Cutting a C₁₂H₁₀ hydrocarbon with one square and one pentagon into fragments: lower bounds in the Hubbard model

The molecule is C₁₂H₁₀, with the SMILES C=CC=C1C=C2C=CC2=C1C=C. Its 12 carbons, numbered in that order, have one π orbital each, and the 13 bonds are 1–2–…–12, 4–10 and 6–9. The Hamiltonian is H = −t Σ hᵢⱼ + U Σ nᵢ↑nᵢ↓, where hᵢⱼ = Σσ (c†ᵢσ cⱼσ + h.c.) hops along a bond. Here t = 1 and U = 4, so energies are in units of t.

We bound E₀, the lowest energy of this finite lattice model with 12 π electrons, using interacting pieces of at most six atoms.

Bounds are rounded outwards (lower ones down, upper ones up), unless marked “about”. Gaps and percentages come from the printed numbers.

From above, the best determinant found, which breaks spin symmetry with |n↑ − n↓| up to 0.88, gives −5.586 and a Lanczos vector of spin 0 over 853,776 determinants gives E₀ ≤ −7.014, with a hopping energy of −11.8. For a lower bound, put xᵢ = nᵢ − 1 and qᵢ = xᵢ²/2. Since Σxᵢ = 0, the on-site terms equal 4Σqᵢ, and any multiple μΣxᵢ can be subtracted. If H is cut into pieces, E₀ is at least the sum of their lowest eigenvalues, each taken over all electron numbers N and spins S (Anderson's bound).

Start with the squares and pentagons with linking pieces. A linking piece is a bond that those rings miss, with its neighbours if that makes at most six. Each term is shared equally among those of the five pieces that contain it. Here μ = 0.

piece | how many | N, S | energy ≥
−h₁₂ − (1/2)(h₂₃ + h₃₄) + 4q₁ + 2(q₂ + q₃) + q₄ | 1 | 4, 0 | −1.616
−(1/2)(h₂₃ + h₃₄ + h₄₅) − (1/3)h₄,₁₀ + 2(q₂ + q₃ + q₅) + q₄ + (4/3)q₁₀ | 1 | 5, 1/2 | −1.190
−(1/2)(h₄₅ + h₆₉ + h₉,₁₀) − (1/3)h₄,₁₀ − h₅₆ + q₄ + 2(q₅ + q₆) + (4/3)(q₉ + q₁₀) | 1 | 5, 1/2 | −2.155
−(1/3)h₄,₁₀ − (1/2)h₉,₁₀ − (h₁₀,₁₁ + h₁₁,₁₂) + q₄ + (4/3)(q₉ + q₁₀) + 4(q₁₁ + q₁₂) | 1 | 5, 1/2 | −1.913
−(h₆₇ + h₇₈ + h₈₉) − (1/2)h₆₉ + 2q₆ + 4(q₇ + q₈) + (4/3)q₉ | 1 | 4, 0 | −2.241

So E₀ ≥ −1.616 − 1.190 − 2.155 − 1.913 − 2.241 = −9.115. The pieces' ground states disagree: ⟨h₂₃⟩ is 0.49 in {1, 2, 3, 4} but 1.31 in {2, 3, 4, 5, 10} (the trial state has 0.76), and ⟨q₁₀⟩ is 0.042 in {2, 3, 4, 5, 10} but 0.156 in {4, 9, 10, 11, 12} (the trial state has 0.120). Moving a little of a term to the piece where it contributes the higher energy raises the sum.

The next table tunes the shares, then adds a free-electron piece that spans the whole graph (its minimum is −Σ|one-electron levels|), and then lets overlapping pieces trade terms Sᵢ·Sⱼ, xᵢxⱼ and longer hops that cancel in the sum. Each entry has its own tuned μ. A piece that lies inside a larger one is dropped.

pieces | how many | atoms in each | equal | tuned | free piece | trades | gap/hopping energy | seconds
bonds | 13 | 2 | −16.797 | −16.636 | −12.178 | −12.178 | 44% | 1.6
stars (an atom and its neighbours) | 10 | 3–4 | −10.065 | −8.699 | −8.671 | −8.545 | 13% | 3.8
connected triples | 18 | 3 | −11.178 | −10.070 | −9.603 | −9.504 | 21% | 5.8
squares and pentagons with linking pieces | 5 | 4–5 | −9.113 | −8.249 | −8.249 | −8.102 | 9.2% | 4.9
connected sets of four | 27 | 4 | −11.137 | −8.209 | −8.209 | −7.922 | 7.7% | 33
bonds with all their neighbours | 8 | 4–6 | −9.721 | −7.739 | −7.739 | −7.509 | 4.2% | 30

For the bonds with all their neighbours, the three steps remove 73%, 0% and 8% of the equal shares' gap. The connected sets of four end above the squares and pentagons with linking pieces, although the latter have up to five atoms. Without the free piece, the tuned bonds do worse than simply dropping U, which gives about −15.22.

Here is a whole certificate on the bonds with all their neighbours, with the shares from the column “tuned” rounded. Here μ = 0. Three pieces are left with no terms. A piece's slack is its mean in the trial state less its bound.

piece | copies | N, S | energy ≥ | slack
−(h₁₂ + h₂₃) − 0.3h₃₄ + 4(q₁ + q₂) + 3.1q₃ − 0.3q₄ | 1 | 3, 1/2 or 5, 1/2 | −1.497 | 0.087
−0.6h₃₄ − 0.9h₄₅ − 0.4(h₄,₁₀ + h₅₆) + 0.8q₃ + 3.6(q₄ + q₅) + 0.3q₆ − 0.1q₁₀ | 1 | 4, 0 or 6, 0 | −1.397 | 0.249
−0.1(h₃₄ + h₄₅ + h₉,₁₀ + h₁₀,₁₁) − 0.2h₄,₁₀ + 0.1(q₃ + q₉) + 0.8(q₄ + q₁₀) | 1 | 6, 0 | −0.362 | 0.082
−0.4h₄,₁₀ − 0.5h₉,₁₀ − 0.9h₁₀,₁₁ − h₁₁,₁₂ − 0.1q₄ + 0.4q₉ + 3.7q₁₀ + 4(q₁₁ + q₁₂) | 1 | 4, 0 or 6, 0 | −1.726 | 0.148
−0.6h₅₆ − (h₆₇ + h₆₉ + h₇₈ + h₈₉) − 0.4h₉,₁₀ + 0.4q₅ + 3.7q₆ + 4(q₇ + q₈) + 3.5q₉ − 0.4q₁₀ | 1 | 6, 0 | −2.798 | 0.199

So E₀ ≥ −1.497 − 1.397 − 0.362 − 1.726 − 2.798 = −7.780. The slacks add up to 0.765, which is this certificate's gap up to rounding, and 33% of that lies in the piece on {3, 4, 5, 6, 10}. The best entry in the table of all the cuts gives −7.509 ≤ E₀ ≤ −7.014.